Covering a molecule with small reduced density matrices: 10 electrons in 8 orbitals of 1,2,4-triazole with its N4–H8 bond stretched to 1.70 Å

1,2,4-triazole (C₂H₃N₃, SMILES c1nc[nH]n1, with its heavy atoms numbered from the left), with its N4–H8 bond stretched from 1.01 to 1.70 Å. Bond lengths in Å: N2–C3 1.31; C3–N4 1.35; N4–N5 1.34. We keep 10 electrons in 8 atom-centred combinations of RHF/6-31G* orbitals, and freeze the other 26. They are 1 = sp(N4→N5), 2 = sp(N5→N4), 3 = sp(N4→H8), 4 = s(H8), 5 = sp(N5), 6 = p(C3), 7 = p(N4), 8 = p(N2).

H = Σ h_pq E_pq + ½ Σ (pq|rs)(E_pq E_rs − δ_qr E_ps), where E_pq = a_p†a_q + b_p†b_q, and a and b annihilate up and down electrons. Our bounds are for this finite model, defined by these rounded integrals, with h_pq = h_qp, (pq|rs) = (qp|rs) = (rs|pq) and all others zero. Repulsion integrals under 5 were replaced by their mean field. All energies are in millihartree.
h11 = −4762, h22 = −4349, h33 = −4443, h44 = −2680, h55 = −3872, h66 = −2960, h77 = −4215, h88 = −2731, h12 = −560, h13 = −207, h14 = −49, h15 = 35, h23 = −55, h24 = −13, h25 = −277, h34 = −106, h35 = −34, h45 = 13, h67 = −158, h68 = −89, h78 = −44
(11|11) = 948, (11|22) = 568, (11|33) = 680, (11|44) = 294, (11|55) = 387, (11|66) = 333, (11|77) = 688, (11|88) = 254, (22|22) = 939, (22|33) = 391, (22|44) = 223, (22|55) = 661, (22|66) = 272, (22|77) = 420, (22|88) = 263, (33|33) = 845, (33|44) = 376, (33|55) = 302, (33|66) = 301, (33|77) = 639, (33|88) = 214, (44|44) = 664, (44|55) = 201, (44|66) = 193, (44|77) = 293, (44|88) = 148, (55|55) = 766, (55|66) = 224, (55|77) = 314, (55|88) = 228, (66|66) = 580, (66|77) = 335, (66|88) = 335, (77|77) = 668, (77|88) = 247, (88|88) = 621
(12|12) = 18, (13|13) = 58, (15|15) = 9, (17|17) = 67, (23|23) = 7, (25|25) = 61, (27|27) = 5, (34|34) = 9, (37|37) = 72, (58|58) = 5, (67|67) = 5, (68|68) = 7, (78|78) = 5
(11|12) = 23, (11|13) = 37, (11|14) = 22, (11|15) = −46, (11|24) = −5, (11|25) = 36, (11|34) = −27, (11|68) = −10, (11|78) = 23, (22|12) = 19, (22|13) = 32, (22|14) = 12, (22|23) = −39, (22|24) = −14, (22|25) = 49, (22|34) = −8, (22|67) = 6, (22|68) = −16, (33|12) = −10, (33|13) = 17, (33|15) = −25, (33|23) = 26, (33|25) = 32, (33|34) = −12, (33|35) = −12, (33|67) = −7, (33|68) = −10, (33|78) = 25, (44|14) = −7, (44|15) = −5, (44|23) = 11, (44|25) = 15, (44|68) = −5, (44|78) = 6, (55|12) = −13, (55|13) = 27, (55|14) = 6, (55|15) = 27, (55|23) = −23, (55|25) = 13, (55|35) = −5, (55|68) = −14, (55|78) = −6, (66|13) = −19, (66|14) = 5, (66|15) = −14, (66|68) = −7, (66|78) = 10, (77|13) = 12, (77|14) = 12, (77|15) = −31, (77|23) = 11, (77|25) = 25, (77|34) = −14, (77|68) = −8, (77|78) = 24, (88|13) = −7, (88|14) = 6, (88|15) = −6, (88|23) = −6, (88|34) = −5, (88|67) = −8, (88|78) = 16
(12|13) = 7, (12|25) = 8, (13|14) = −5, (13|23) = −7, (13|25) = 10, (15|25) = −8, (17|27) = 6, (17|37) = 32, (17|47) = 5, (27|37) = 6, (36|37) = −6, (37|47) = 5

We want to raise a lower bound on the energy E of the lowest singlet by treating small clusters of orbitals exactly. Which clusters should they be, and how much does it matter that they agree where they overlap? The variational 2-RDM (two-electron reduced density matrix) lower bound, or bootstrap, is a semidefinite program. Its unknowns are the one- and two-body moments (expectation values), and it minimizes ⟨H⟩ under conditions that the true state meets. The moments that it finds, the minimizer, need not be those of any state. They can be taken real, and averaged over spin rotations and the changes of orbitals' signs that leave H unchanged. We start with the sum rules ⟨N⟩ = 10, ⟨E_pq N⟩ = 10⟨E_pq⟩ and ⟨S²⟩ = 0, and with ⟨O†O⟩ ≥ 0 for every O that removes two electrons (the P condition), adds two (Q) or moves one (G). At each step we try several further conditions, and keep the cheapest that gains at least two thirds as much as the best.

For orbital 1, say, α1 = a1†a1, β1 = b1†b1, α1′ = 1 − α1, n1 = E11, m1 = 2 − n1, q1 = n1 − 1, S1 is its spin, and s1 projects on single occupation. A configuration lists the number of electrons in each orbital. The upper bound comes from a trial state, here the lowest singlet eigenvector, at −23205.001. Its main configurations, with their weights rounded down, are 11112121 13.3%, 11112022 8.9%, 11112112 6.9%, 20112121 5.5%, 11202121 5.3%, 11202112 4.5%. Numbers are computed in floating point unless they are called proved. Proved bounds are rounded outwards. Unproved energies and gains can be off by 1 in their last digit, as we round them so that they add up. Working uses the printed numbers, an expectation value given without working uses the unrounded moments, and a 0 may be a small number rounded.

Step 1. P, Q and G give −23213.085, which leaves a gap of 8.084. We show a few of the moments, rounded, in units of 10⁻⁴. We mostly pick ones that differ a lot from the trial state's, or that a test below depends on.
moment | meaning | trial state | minimizer
q3 | excess electrons in sp(N4→H8) | 2726 | 2812
s4 | s(H8) singly occupied | 6437 | 6520
S2·S4 | spin correlation of sp(N5→N4) and s(H8) | 26 | 105
S3·S8 | spin correlation of sp(N4→H8) and p(N2) | −86 | −164
S4·S7 | spin correlation of s(H8) and p(N4) | −155 | −269
E25 | an electron from sp(N5) to sp(N5→N4) | 57 | 82
E25² | a pair from sp(N5) to sp(N5→N4) | −257 | −376
Against the trial state, the minimizer changes the terms of H that move no electrons by −13.24. Among the others, it saves most on moving an electron from sp(N5) to sp(N5→N4) (−0.76), then a pair from sp(N5) to sp(N5→N4) (−0.72), then an electron from p(N4) to p(C3) (−0.67).

Erdahl's T1 condition is ⟨O†O + OO†⟩ ≥ 0 for any sum O of products of three annihilators. The three-body terms cancel. T2 is like T1, but for products of a creator followed by two annihilators. The negative eigenvalues of the whole T1 matrix, over spin orbitals, add up to −1371 in those units, with most weight on products of the orbitals 678 (7%), 127 (5%), 344 (4%) and 123 (4%). Those of T2 add up to −8995, led by 7†68 (2%), 6†67 (2%), 3†34 (2%) and 8†67 (1%).

To find the numbered tests, we scan thousands of simple inequalities at the minimizer, and pick a few that it breaks, favouring short ones with a large estimated gain.

(1) X = q3 + q4, the electrons in sp(N4→H8) and s(H8) less 2, takes integer values, so X² ≥ X.
⟨X⟩ = ⟨q3 + q4⟩ = 2812 + (−2340) = 472
⟨X²⟩ = ⟨2 − s3 − s4 + 2 q3q4⟩ = 20000 − 6181 − 6520 + 2(−3439) = 421
⟨½X(X − 1)⟩ = ½(421) − ½(472) = −25.5, which is impossible. The trial state gives 16.8.

We can ask that a few orbitals have a positive reduced density matrix, with only the electron numbers and spins that the other orbitals can complete. Its higher moments are new unknowns, shared with any other condition on those orbitals.
A condition's cost is its number of Lagrange multipliers: one for an equation or inequality, and r(r + 1)/2 for each spin block with r rows, which makes 6304 for P, Q and G. Its least eigenvalue is that of its matrix at the current minimizer, in the moments' units, with a row for each distinct product of operators. Its gain is the rise in the bound when we add it and solve again. A density matrix has a row for each allowed state. Higher moments are chosen to make the least eigenvalue as large as possible, even where kept conditions share them.
We rank the small sets of orbitals by an estimate of their gain, and try the leading ones and a few others. Once we have kept two sets of four orbitals, we rank only sets of three, and try a set of four only if a test points to it or it was a runner-up in the last step.
condition | cost | least eigenvalue | gain
density matrix of {3,4} | 15 | −4.0 | 0.153
density matrix of {1,2,3} | 105 | −0.88 | 0.146
density matrix of {1,2,4} | 105 | −0.80 | 0.366
density matrix of {2,4,7} | 105 | 9.3 | 0.000
density matrix of {6,7,8} | 105 | −4.0 | 1.331
density matrix of {3,6,7,8} | 902 | −1.2 | 2.145
density matrix of {4,6,7,8} | 902 | −1.2 | 2.134
We keep the density matrix of {3,6,7,8}, and the gap falls to 5.939.

T2′ extends T2 by letting each of its two squares add its own single annihilators, on any of the same orbitals, to O. Braces limit O to some orbitals. Doublet or quartet limits O to that spin. An independent density matrix keeps its higher moments to itself, which matters only if it has two or more orbitals in common with another. Three-positivity is ⟨O†O⟩ ≥ 0 for every O with terms of degree one and three, with the three-body moments as new unknowns.
How much of that density matrix was needed? Each of these follows from it, and is tried in its place.
condition | cost | least eigenvalue | gain | part of its gain
T1 on {3,6,7,8} | 220 | −32 | 0.879 | 41%
quartet T2 on {3,6,7,8} | 300 | −19 | 0.324 | 15%
density matrices of {3,6,7}, {3,6,8}, {3,7,8} and {6,7,8} | 420 | −4.0 | 1.384 | 65%
independent density matrices of {3,6,7}, {3,6,8}, {3,7,8} and {6,7,8} | 420 | – | 1.383 | 64%
T2′ on {3,6,7,8} | 2928 | −79 | 1.442 | 67%
T1 on {3,6,7,8} plus T2′ on {3,6,7,8} | 3148 | – | 1.453 | 68%
three-positivity on {3,6,7,8} | 5732 | −73 | 2.011 | 94%

Step 2.
moment | meaning | trial state | minimizer
s4 | s(H8) singly occupied | 6437 | 6497
S1·S3 | spin correlation of sp(N4→N5) and sp(N4→H8) | 88 | 158
S2·S4 | spin correlation of sp(N5→N4) and s(H8) | 26 | 98
E25 | an electron from sp(N5) to sp(N5→N4) | 57 | 84
E43m3 | an electron from sp(N4→H8) to s(H8), times holes in sp(N4→H8) | 2530 | 2479

(2) This tests the amplitude for moving an electron from sp(N4→H8) to s(H8) with the T1 operators u = a3a4b4, v = a3b3a4 and w = a2a4b4, writing (u,v) for ⟨u†v + vu†⟩.
(u,u) = ⟨α3α4β4 + α3′α4′β4′⟩ = ⟨1 − α3 − α4 − β4 + α3α4 + α3β4 + α4β4⟩ = 21
(v,v) = ⟨α3β3α4 + α3′β3′α4′⟩ = ⟨1 − α3 − β3 − α4 + α3β3 + α3α4 + β3α4⟩ = 160
(w,w) = ⟨α2α4β4 + α2′α4′β4′⟩ = ⟨1 − α2 − α4 − β4 + α2α4 + α2β4 + α4β4⟩ = 1755
(u,v) = ⟨b4†b3 − b4†b3α3 − b4†b3α4⟩ = −70
(u,w) = ⟨−a3†a2 + a3†a2α4 + a3†a2β4⟩ = −17
(v,w) = ⟨−a2†b4†b3a3⟩ = −205
For O = 15u + 7v + w, (O,O) = 225(21) + 49(160) + 1755 + 210(−70) + 30(−17) + 14(−205) = −3760, which is impossible. The trial state gives 1014.

condition | cost | least eigenvalue | gain if independent | gain
density matrix of {1,2,3} | 105 | −1.7 | – | 0.306
density matrix of {1,2,4} | 105 | −0.84 | – | 0.320
density matrix of {1,2,5} | 105 | −0.56 | – | 0.149
density matrix of {2,3,4} | 105 | −1.1 | – | 0.495
density matrix of {3,5,7} | 105 | 0.85 | 0.000 | 0.000
density matrix of {1,2,3,5} | 902 | −0.55 | – | 1.077
density matrix of {1,2,4,5} | 902 | −0.60 | – | 1.166
density matrix of {4,6,7,8} | 902 | −0.21 | 0.159 | 0.170
We keep the density matrix of {1,2,4,5}, and the gap falls to 4.773.

Step 3.
moment | meaning | trial state | minimizer
s4 | s(H8) singly occupied | 6437 | 6484
S1·S7 | spin correlation of sp(N4→N5) and p(N4) | 63 | 133
S2·S7 | spin correlation of sp(N5→N4) and p(N4) | −67 | −150
E17² | a pair from p(N4) to sp(N4→N5) | −80 | −165
E43m3 | an electron from sp(N4→H8) to s(H8), times holes in sp(N4→H8) | 2530 | 2489

The negative eigenvalues of T1 add up to −899, led by 127 (9%), 448 (4%), 348 (4%) and 344 (4%). Those of T2 add up to −7360, led by 3†34 (2%), 4†38 (2%), 4†34 (2%) and 3†48 (2%).

(3) This tests the amplitude for moving an electron from sp(N4→H8) to s(H8) with the T1 operators u = a3a4b4, v = a3b3a4 and w = a4a7b7.
(u,u) = ⟨α3α4β4 + α3′α4′β4′⟩ = ⟨1 − α3 − α4 − β4 + α3α4 + α3β4 + α4β4⟩ = 25
(v,v) = ⟨α3β3α4 + α3′β3′α4′⟩ = ⟨1 − α3 − β3 − α4 + α3β3 + α3α4 + β3α4⟩ = 153
(w,w) = ⟨α4α7β7 + α4′α7′β7′⟩ = ⟨α4 − α4α7′ − α4β7′ + α7′β7′⟩ = 2716
(u,v) = ⟨b4†b3 − b4†b3α3 − b4†b3α4⟩ = −66
(u,w) = ⟨−a3†b4†b7a7⟩ = −103
(v,w) = ⟨a3†b3†b7a7⟩ = −51
For O = 20u + 8v + w, (O,O) = 400(25) + 64(153) + 2716 + 320(−66) + 40(−103) + 16(−51) = −3548, which is impossible. The trial state gives 4601.

condition | cost | least eigenvalue | gain if independent | gain
density matrix of {1,2,3} | 105 | −1.3 | 0.081 | 0.083
density matrix of {1,2,6} | 105 | 0.21 | 0.000 | 0.001
density matrix of {1,3,5} | 105 | 0.01 | 0.000 | 0.000
density matrix of {2,3,4} | 105 | −0.63 | 0.269 | 0.292
density matrix of {3,4,5} | 105 | −0.51 | 0.055 | 0.056
density matrix of {3,4,7} | 105 | −0.68 | 0.088 | 0.104
density matrix of {1,2,3,5} | 902 | −0.42 | 0.250 | 0.302
We keep the density matrix of {2,3,4}, and the gap falls to 4.481.

In one more step we solve with 6 conditions, but the one that we would keep narrows the gap by only 5%. We stop without it.

These three additions cost 1909. Leaving out each addition in turn would lose 1.990, 0.963 and 0.292. For comparison, P, Q and G would leave 4.132 with all of T1 at a cost of 15792, or 0.183 with all of T2′ at a cost of 164856.

For the conditions that we kept, the Lagrange multipliers write H as a constant plus terms with nonnegative expectation values (a sum-of-squares certificate, too long to print). Rounding them and the trial state, checking in exact arithmetic and rounding the result outwards proves −23209.483 ≤ E ≤ −23205.000.
Evaluating the certificate in the trial state shows where the remaining gap is, rounded so as to add up: 0.196 in P, 0.901 in Q, 2.713 in G, 0.177 in the density matrix of {3,6,7,8}, 0.284 in the density matrix of {1,2,4,5} and 0.210 in the density matrix of {2,3,4}.